Ising model on the fcc lattice, with J₁, J₂, J₃ and Y

The infinite fcc lattice consists of the integer points (x, y, z) with x + y + z even, with metric R² = x² + y² + z². Each site has a spin σ = ±1, and H = Σ J σᵢσⱼ + Σ Y σᵢσⱼσₖσₗ, counting each pair once, with couplings labelled by symmetry class. Y acts on every image of the regular tetrahedron (0,0,0), (1,1,0), (1,0,1), (0,1,1) (2 per site).

class | R² | example | pairs per site
1 | 2 | (0,0,0) to (1,1,0) | 6
2 | 4 | (0,0,0) to (2,0,0) | 3
3 | 6 | (0,0,0) to (2,1,1) | 12

Bound the ground-state energy per site, E₀, for (J₁, J₂, J₃, Y) = (3, 3, 1, −1), (−3, 1, 1, 1), (12, −13, −3, 4), (4, 1, −1, 2) and (3, 1, 2, 1).

With spatial averages C = ⟨σᵢσⱼ⟩ and U = ⟨σᵢσⱼσₖσₗ⟩, the energy per site is E = 6J₁C₁ + 3J₂C₂ + 12J₃C₃ + 2YU. An inequality that holds in every state of a small cluster can be averaged over all the cluster's symmetry images. That makes it a linear constraint on these moments in any configuration, periodic or not. Below, a, b, c, … are the values on a cluster's sites, in order, and brackets give the classes of their pairs. Each step adds a constraint that the last optimum violates, and minimizes E again. The steps were picked from a wider search, with the final certificate known.

For (3, 3, 1, −1), E = 18C₁ + 9C₂ + 12C₃ − 2U. Term by term, E ≥ −41 at the moments (C₁, C₂, C₃, U) = (−1, −1, −1, 1).
On the right triangle a (0,0,0), b (2,0,0), c (1,1,0) [ac, bc in class 1; ab in 2], ⟨(a+b+c)²⟩ = 3 + 4C₁ + 2C₂ ≥ 1, as the sum is odd, so L₁ = 1 + 2C₁ + C₂ ≥ 0. It was −2 at the last optimum; now linear programming gives E ≥ −23 at (−1, 1, −1, 1).
On the equilateral triangle a (0,0,0), b (1,1,0), c (1,0,1) [all pairs in class 1], (a+b+c)² ≥ 1 gives L₂ = 1 + 3C₁ ≥ 0. It was −2, but (−1/3, −1/3, −1, 1) still reaches −23.
On (0,0,0), (2,0,0), (1,2,1) [ab in 2; ac, bc in 3], (a+b+c)² ≥ 1 gives L₃ = 1 + C₂ + 2C₃ ≥ 0. It was −4/3; now E ≥ −15 at (−1/3, −1/3, −1/3, 1).
On a (2,1,−1), b (0,0,0), c (0,2,0), d (1,0,1), e (2,1,1) [bd, de in 1; ae, bc in 2; ab, ac, ad, be, cd, ce in 3], ⟨(a+b+c+d+e)²⟩ = 5 + 4C₁ + 4C₂ + 12C₃ ≥ 1, so L₄ = 1 + C₁ + C₂ + 3C₃ ≥ 0. It was −2/3; now E ≥ −37/3 at (−1/3, −1/3, −1/9, 1).
On a (1,−1,0), b (0,0,0), c (2,0,0), d (1,1,0), e (1,0,1) [ab, ac, ae, bd, be, cd, ce, de in 1; ad, bc in 2], ⟨(a+b+c+d+e)²⟩ = 5 + 16C₁ + 4C₂ ≥ 1, so L₅ = 1 + 4C₁ + C₂ ≥ 0. It was −2/3; now E ≥ −11 at (0, −1, 0, 1).
The certificate is E + 11 = 4L₄ + (7/2)L₅ + (3/2)(1 + C₂) + 2(1 − U), in which no term is negative. From above, a search of periodic cells suggests σ = −1 only at (0,0,0), (1,1,0), (1,0,3), (0,1,3), with periods (2,2,0), (2,0,2), (0,2,2) (8-site cell). Per cell 24 of 48, 24 of 24 and 48 of 96 pairs are antiparallel, which matches the optimum, so E₀ = −11.
Relative to the ordering energy (a uniformly random configuration’s energy minus this one’s), 11, the gap went 273%, 109%, 109%, 36%, 12%, 0, and dropping one constraint reopens it to 18% (L₄) or 12% (L₅). For general couplings the multipliers are 4J₃ on L₄, (3J₁ − 2J₃)/2 on L₅, (6J₂ − 3J₁ − 6J₃)/2 on (1 + C₂) and −2Y on (1 − U). Varying J₃ alone, the proof holds for 0 ≤ J₃ ≤ 3/2.

For (−3, 1, 1, 1), E = −18C₁ + 3C₂ + 12C₃ + 2U. With L₁ to L₅, E ≥ −29 at (1, 1, −1, −1).
On (0,0,0), (1,1,0), (−1,0,1) [ab, ac in 1; bc in 3], (b+c−a)² ≥ 1 gives L₆ = 1 − 2C₁ + C₃ ≥ 0. It was −2; now E ≥ −14 at (1/2, −1, 0, −1).
On the sites of L₁, (a+b−c)² ≥ 1 gives L₇ = 1 − 2C₁ + C₂ ≥ 0. It was −1; now E ≥ −13 at (1/3, −1/3, −1/3, −1).
On the regular tetrahedron a (0,0,0), b (1,1,0), c (1,0,1), d (0,1,1), add these lines, whose means follow the arrows:
  −(ab + ac + ad + bc + bd + cd) → −6C₁
  3abcd → 3U
Over 2⁴ states the least sum is −3, so L₈ = 1 − 2C₁ + U ≥ 0. It was −2/3; now E ≥ −35/3 at (1/3, −1/3, −1/3, −1/3).
On a (2,1,−1), b (0,0,0), c (1,1,0), d (0,2,0), e (2,1,1) [ac, bc, cd, ce in 1; ae, bd in 2; ab, ad, be, de in 3], ⟨(a+b−c+d+e)²⟩ = 5 − 8C₁ + 4C₂ + 8C₃ ≥ 1, so L₉ = 1 − 2C₁ + C₂ + 2C₃ ≥ 0. It was −2/3; now E ≥ −51/5 at (1/5, 3/5, −3/5, −3/5).
On (1,2,−1), (0,0,0), (2,1,1) [all pairs in class 3], (a+b+c)² ≥ 1 gives L₁₀ = 1 + 3C₃ ≥ 0. It was −4/5; now E ≥ −29/3 at (1/3, 1/3, −1/3, −1/3).
On a (0,0,0), b (2,0,0), c (1,1,0), d (0,−1,1), e (1,0,1), f (2,1,1), add:
  bc − (be + bf + ce + cf + ef) − 2(ac + ad + de) → −10C₁
  −2ab → −2C₂
  2(af + bd + cd) → 6C₃
  bcef → U
Over 2⁶ states the least sum is −5, so L₁₁ = 5 − 10C₁ − 2C₂ + 6C₃ + U ≥ 0. It was −4/3; now E ≥ −9 at (1/2, 0, 0, 0).
The certificate is E + 9 = L₆ + (3/2)L₈ + 4L₉ + (1/2)L₁₁. Take σ = −1 only where x + y − z ≡ 0, 2 mod 8 (4-site cell). Per cell 6 of 24, 6 of 12 and 24 of 48 pairs are antiparallel, which matches the optimum, so E₀ = −9.
Relative to the ordering energy, 9, the gap went 222%, 56%, 44%, 30%, 13%, 7.4%, 0, and dropping one constraint reopens it to 13% (L₈), 30% (L₉) or 7.4% (L₁₁). Dropping just L₆ costs nothing. For general couplings the multipliers are (3J₂ − 15J₁ − 36J₃ − 10Y)/2 on L₆, (3J₂ + 6Y − 3J₁ − 12J₃)/4 on L₈, (3J₁ + 3J₂ + 12J₃ + 2Y)/2 on L₉ and (3J₁ − 3J₂ + 12J₃ + 2Y)/4 on L₁₁. Varying J₃ alone, the proof holds for 5/6 ≤ J₃ ≤ 19/18.

For (12, −13, −3, 4), E = 72C₁ − 39C₂ − 36C₃ + 8U. With L₁ to L₁₁, E ≥ −107 at (−1/3, 1, 1, −1).
On (0,0,0), (2,0,0), (0,1,1) [ac in 1; ab in 2; bc in 3], (a−b+c)² ≥ 1 gives L₁₂ = 1 + C₁ − C₂ − C₃ ≥ 0. It was −4/3; now E ≥ −59 at (−1/3, 1, −1/3, −1).
On the regular tetrahedron a (0,0,0), b (1,1,0), c (1,0,1), d (0,1,1) [all pairs in class 1; abcd in U], ⟨(1−a)(1−b)(1−c)(1−d) + (1+a)(1+b)(1+c)(1+d)⟩ = 2 + 12C₁ + 2U, so L₁₃ = 1 + 6C₁ + U ≥ 0. It was −2; now E ≥ −47 at (0, 1, 0, −1).
The certificate is E + 47 = 36L₁₂ + 6L₁₃ + 3(1 − C₂) + 2(1 + U). Take σ = +1 only at (0,0,0), with periods (2,0,0), (0,2,0), (0,0,2) (4-site cell, L1₂ order). Per cell 12 of 24, 0 of 12 and 24 of 48 pairs are antiparallel, which matches the optimum, so E₀ = −47.
Relative to the ordering energy, 47, the gap went 128%, 26%, 0, and dropping one constraint reopens it to 94% (L₁₂) or 26% (L₁₃). As C₁ = (1/6)L₁₃ − (1/6)(1 + U), any configuration within ε of E₀ has −(1/12)ε ≤ C₁ ≤ (1/36)ε.

For (4, 1, −1, 2), E = 24C₁ + 3C₂ − 12C₃ + 4U. With L₁ to L₁₃, E ≥ −19 at (0, −1, 1, −1).
On (2,0,0), (1,1,0), (0,−1,1) [ab in 1; ac, bc in 3], (a+b−c)² ≥ 1 gives L₁₄ = 1 + C₁ − 2C₃ ≥ 0. It was −1; now E ≥ −13 at (0, −1, 1/2, −1).
On the sites of L₃, (a+b−c)² ≥ 1 gives L₁₅ = 1 + C₂ − 2C₃ ≥ 0. It was −1; now E ≥ −10 at (0, 0, 1/2, −1).
On a (0,0,0), b (1,1,0), c (2,1,1), d (1,2,1), e (0,0,2) [ab, bc, bd, cd in 1; ae in 2; ac, ad, be, ce, de in 3], ⟨(b+c+d−a−e)²⟩ = 5 + 4C₁ + 2C₂ − 10C₃ ≥ 1, so L₁₆ = 2 + 2C₁ + C₂ − 5C₃ ≥ 0. It was −1/2; now E ≥ −9 at (0, −1/3, 1/3, −1).
On a (1,0,−1), b (0,1,−1), c (2,1,−1), d (1,2,−1), e (1,−1,0), f (0,0,0), g (2,0,0), k (−1,1,0), l (0,2,0), m (2,2,0), o (1,0,1), p (0,1,1), r (2,1,1), s (1,2,1), t (1,1,2), add:
  2(ae + bk + ef + eg + eo + fk + kl + kp + ot + pt + rt + st) + ag + bl + cd + cm + dm + rs − (ac + bd + cg + dl + mr + ms) − 2(ab + gr + ls) → 18C₁
  2(ao + bp + fg + fl + os + pr) + ad + bc + cr + ds + gm + lm → 18C₂
  −(al + ar + bg + bs + gs + lr) − 2(ak + ap + be + bo + ce + cf + co + df + dk + dp + ep + er + fr + fs + ft + gp + gt + ko + ks + lo + lt + mo + mp + mt) → −54C₃
  as + br + gl − (ek + et + kt) → 0, in a further class 4, with R² = 8
Over 2¹⁵ states the least sum is −18, so L₁₇ = 1 + C₁ + C₂ − 3C₃ ≥ 0. It was −1/3; now E ≥ −17/2 at (0, 1/2, 1/2, −1).
On a (1,0,−1), b (0,1,−1), c (1,−1,0), d (0,0,0), e (2,0,0), f (−1,1,0), g (1,1,0), k (0,2,0), l (0,−1,1), m (−1,0,1), o (1,0,1), p (0,1,1), r (2,1,1), s (1,2,1), t (0,0,2), u (1,1,2), add:
  4(ac + ae + bf + bk + ce + fk + lm + lt + mt + rs + ru + su) + ad + ag + bd + bg + cd + co + df + dl + dm + eg + eo + fp + gk + gr + gs + kp + lo + mp + or + ot + ou + ps + pt + pu − (dg + do + dp + go + gp + op) − 3(ab + cl + er + fm + ks + tu) → 48C₁
  ao + bp + cg + de + dk + dt + fg + gu + lp + mo + os + pr → 12C₂
  −3(af + ak + al + ap + ar + bc + be + bm + bo + bs + cm + cp + cr + ct + dr + ds + du + el + ep + es + eu + fl + fo + fs + ft + gl + gm + gt + km + ko + kr + ku + lu + mu + rt + st) → −108C₃
  3(abdg + cdlo + dfmp + egor + gkps + optu) → 18U
Over 2¹⁶ states the least sum is −46, so L₁₈ = 23 + 24C₁ + 6C₂ − 54C₃ + 9U ≥ 0. It was −10; now E ≥ −23/3 at (−5/27, 11/27, 11/27, 1/9).
The certificate is E + 23/3 = (13/4)L₁₃ + (5/2)L₁₇ + (1/12)L₁₈. Take σ = −1 only where x − z ≡ 0 mod 3 (3-site cell). Per cell 10 of 18, 4 of 9 and 12 of 36 pairs are antiparallel, and the moments are (−1/9, 1/9, 1/3, −1/3), so E₀ = −23/3.
Relative to the ordering energy, 23/3, the gap went 148%, 70%, 30%, 17%, 11%, 0, and dropping one constraint reopens it to 67% (L₁₃), 12% (L₁₇) or 11% (L₁₈). The simpler choice of σ = −1 only where x + y − z ≡ 0 mod 4 (2-site cell, L1₁ order) has moments (0, −1, 0, −1), so the certificate's nonzero term is L₁₈ = 8, and it lies (1/12)·8 = 2/3 above the lower bound.

For (3, 1, 2, 1), E = 18C₁ + 3C₂ + 24C₃ + 2U. With L₁ to L₁₈, E ≥ −11 at (−1/3, 1/3, −1/3, 1).
On the sites of L₁₈, add:
  6(ac + ad + ae + ag + bd + bf + bg + bk + cd + ce + co + df + dg + dl + dm + do + dp + eg + eo + fk + fp + gk + go + gp + gr + gs + kp + lm + lo + lt + mp + mt + op + or + ot + ou + ps + pt + pu + rs + ru + su) + 4(ab + cl + er + fm + ks + tu) → 276C₁
  4(ao + bp + cg + de + dk + dt + fg + gu + lp + mo + os + pr) → 48C₂
  8(ap + bo + cp + dr + ds + du + ep + fo + gl + gm + gt + ko) + 7(af + ak + al + ar + bc + be + bm + bs + cm + cr + ct + el + es + eu + fl + fs + ft + km + kr + ku + lu + mu + rt + st) → 264C₃
  4(abdg + cdlo + dfmp + egor + gkps + optu) + 2dgop → 26U
Over 2¹⁶ states the least sum is −106, so L₁₉ = 53 + 138C₁ + 24C₂ + 132C₃ + 13U ≥ 0. It was −16; now E ≥ −19/2 at (0, 1/6, −1/3, −1).
On a (1,0,−1), b (0,1,−1), c (2,1,−1), d (1,−1,0), e (0,0,0), f (2,0,0), g (1,1,0), k (0,2,0), l (2,2,0), m (0,−1,1), o (2,−1,1), p (1,0,1), r (0,1,1), s (2,1,1), t (1,2,1), u (0,0,2), v (2,0,2), w (1,1,2), add:
  6(ag + dp + gt + pw) + 4(ad + er + fs + tw) + 3(ab + ac + ae + af + be + bg + cf + cg + de + df + dm + do + eg + em + ep + fg + fo + fp + gk + gl + gr + gs + kr + kt + ls + lt + mp + op + pr + ps + pu + pv + rt + ru + rw + st + sv + sw + uw + vw) → 160C₁
  4(ef + rs) → 8C₂
  8(ar + as + dr + ds + et + ew + ft + fw) + 6(ak + al + bt + ct + du + dv + mw + ow) + 4(bl + ck + es + fr + mv + ou) + 2(bf + ce + eo + fm + ks + lr + rv + su) → 152C₃
  3(abeg + acfg + demp + dfop + gkrt + glst + pruw + psvw) → 24U
Over 2¹⁸ states the least sum is −72, so L₂₀ = 9 + 20C₁ + C₂ + 19C₃ + 3U ≥ 0. It was −1/6; now E ≥ −1091/115 at (1/115, 37/345, −1/3, −113/115).
On a cluster of 18 sites, optimized weights (not listed), checked on all 2¹⁸ states, give L₂₁ = 129 + 218C₁ + 52C₂ + 308C₃ + 53U ≥ 0. It was −6304/345; now E ≥ −2221/237 at (−361/4977, 227/711, −1/3, −283/553).
The certificate is E + 2221/237 = (487/237)L₁₀ + (17/158)L₁₉ + (7/79)L₂₀ + (1/158)L₂₁. Take σ = −1 only where y ≡ 0 mod 2 (2-site cell, L1₀ order). Per cell 8 of 12, 0 of 6 and 16 of 24 pairs are antiparallel, and the moments are (−1/3, 1, −1/3, 1), so −2221/237 ≤ E₀ ≤ −9. The gap, (1/158)·(176/3) = 88/237, comes from L₂₁ = 176/3. The search did not close it.
Relative to the ordering energy, 9, the gap went 22%, 5.6%, 5.4%, 4.1%, and dropping one constraint widens it to 25% (L₁₀), 16% (L₁₉), 4.3% (L₂₀) or 5.4% (L₂₁). The simpler choice of σ = +1 everywhere has moments (1, 1, 1, 1), so the certificate's nonzero terms are L₁₀ = 4, L₁₉ = 360, L₂₀ = 52 and L₂₁ = 760, and it lies (487/237)·4 + (17/158)·360 + (7/79)·52 + (1/158)·760 = 13360/237 above the lower bound.

The searches whose results were kept took 5 s.